7 repelling beads joined by 7 springs

Classical beads a to g move in a plane. Each of the springs ab, bc, cd, cg, de, ef, fg has the energy r²/2, and each of the 21 pairs of beads adds 1/r², r being their distance. Springs can cross. Enclose the lowest energy E₀.

Bounds are rounded outwards (lower ones down, upper ones up), the best c down, and energies in other dimensions up. Gaps come from the printed bounds.

For any w > 0, 1/r² ≥ m(w) − wr²/2 with m = √(2w), and equality at w = 2/r⁴. Giving each pair a weight w leaves Σ m(w) plus a quadratic form in the positions, with the matrix Ω = L − L(w), where L is the springs' graph Laplacian and L(w) that of the weights. So Ω ⪰ 0 proves E₀ ≥ Σ m(w).

Equal weights. The degrees are 1, 2, 3, 2, 2, 2, 2, and det(λ − L) = λ(λ² − 3λ + 1)(λ² − 5λ + 5)(λ² − 6λ + 7). Its lowest nonzero root, 0.38197, must cover the eigenvalue 7w of L(w), so w = 0.05456 (rounded down) and E₀ ≥ 6.93.

Paths. There are 7, 8, 4, 2 pairs at graph distances D = 1, 2, 3, 4. Try w = c/D⁴. By Cauchy–Schwarz a pair's r² is at most D times the sum of r² along a shortest path, so it loads each spring there by c/D³, shared equally among such paths. The loads, divided by c, are
bc: 1 + 3/8 + 4/27 + 2/64 = 1.5544
cd cg: 1 + 3/8 + 2/27 + 1/64 = 1.4647
de fg: 1 + 2/8 + 1/27 + 1/64 = 1.3027
ef: 1 + 2/8 = 1.25
ab: 1 + 1/8 + 2/27 + 2/64 = 1.2303
Loads up to 1 keep Ω ⪰ 0, so c ≈ 0.6433. The unrounded c gives m ≈ 1.1343, 0.2836, 0.1260, 0.0709 and E₀ ≥ 10.85. Testing Ω directly allows c = 0.7232, for 11.50.

Free weights. E is convex in the Gram matrix of the beads, so its minimum in 6 dimensions is easy to find, and its unrounded distances give the best w, here rounded down.
pairs | D | r | w | m
ab | 1 | 1.250 | 0.818 | 1.27906
bc | 1 | 1.354 | 0.594 | 1.08995
cd cg | 1 | 1.357 | 0.59 | 1.08628
de fg | 1 | 1.296 | 0.708 | 1.18996
ef | 1 | 1.285 | 0.733 | 1.21078
ac | 2 | 2.604 | 0.0434 | 0.29462
bd bg | 2 | 2.489 | 0.052 | 0.32249
ce cf | 2 | 2.273 | 0.0749 | 0.38704
df eg | 2 | 2.054 | 0.112 | 0.47329
dg | 2 | 1.975 | 0.131 | 0.51186
ad ag | 3 | 3.670 | 0.011 | 0.14832
be bf | 3 | 3.592 | 0.012 | 0.15492
ae af | 4 | 4.827 | 0.00368 | 0.08579
Ω has the diagonal 0.109, 0.46, 1.033, 0.396, 0.356, 0.356, 0.396, and exact elimination finds only the positive pivots 0.109, 0.157, 0.305, 0.134, 0.004, 0.005. So E₀ ≥ 12.0824. Weights of 14 digits (<0.01 s) give 12.089943, and with the best of 150 descents in 2D,
12.089943 ≤ E₀ ≤ 12.089944.

Relative to the upper bound, the gap is 43% with equal weights, 10% with paths, 4.9% with the best c and under 0.0001% with free weights. The relaxed optimum spans 2 dimensions (numerically), with Σx² = 19.1, 2.78 along its principal axes. In 1D the best found is 15.459.